The critical coupling of a confined well in three dimensions

A particle in three dimensions is kept in r < 1, with ∂ψ/∂n = −2ψ at r = 1. It has H = p² − λv, with ħ = 1 and v = 1 − r. Enclose the coupling λ₁ above which it has a negative level.

Bounds are rounded outwards (lower ones down, upper ones up), and β is rounded up. Gaps and percentages come from the rounded numbers as printed.

The lowest state f is radial. Here ∇²f = f″ + 2f′/r, with weight r². The wall sets f′(1) = −2f(1). Let G invert f ↦ −∇²f; here Grⁿ = ((n + 4)/2 − rⁿ⁺²)/((n + 2)(n + 3)). Then 1/λ₁ is the top eigenvalue of the positive Birman–Schwinger operator K = Gv. The trace of K is (Gv)(0) = 1/3 − 5/24 = 1/8, so λ₁ ≥ 8.

For f > 0 and g = Kf, −∇²g = vf, so Barta's inequality and the Rayleigh quotient of g give inf f/g ≤ λ₁ ≤ ∫vfg/∫vg². Integrals use ∫rⁿ = 1/(n + 3) with the weight.

With f = 2 − r², vf = 2 − 2r − r² + r³ and g = (1/60)h, where h = 13 − 20r² + 10r³ + 3r⁴ − 2r⁵.
  (13 − 20r² + 10r³ + 3r⁴ − 2r⁵)(f/g − 46/5) = 2/5 + 124r² − 92r³ − 138r⁴/5 + 92r⁵/5 = (92/5)r³(r − 3/4)² + r²(124 − 2047r/20) + 2/5 ≥ 0
  ∫vfh = 26/3 − 13/2 − 53/5 + 73/6 + 6/7 − 5 + 11/9 + 1/2 − 2/11 = 7837/6930
  ∫vh² = 169/3 − 169/4 − 104 + 130 + 218/7 − 465/4 + 48 + 16 − 171/11 + 19/12 + 16/13 − 2/7 = 71581/12012
So λ₁ ≥ 46/5 = 9.2 and λ₁ ≤ 60·(7837/6930)/(71581/12012) < 11.387.

By the trace, K's other eigenvalues are at most 1/8 − 71581/815048 ≤ 0.038 = β. This f has ∫vf² = 4/3 − 1 − 4/5 + 2/3 + 1/7 − 1/8 = 61/280, and Temple's inequality for K gives λ₁ ≥ (∫vfg − β∫vf²)/(∫vg² − β∫vfg) = (7837/415800 − 0.038·(61/280))/(71581/43243200 − 0.038·(7837/415800)) > 11.254.

So 11.254 ≤ λ₁ ≤ 11.387, a gap of 1.2% of λ₁ itself. Numerically (uncertified) λ₁ ≈ 11.3514. On the same scale the lower bounds 8.000, 9.200 and 11.254 miss it by 30%, 19% and 0.86%, and the upper by 0.31%.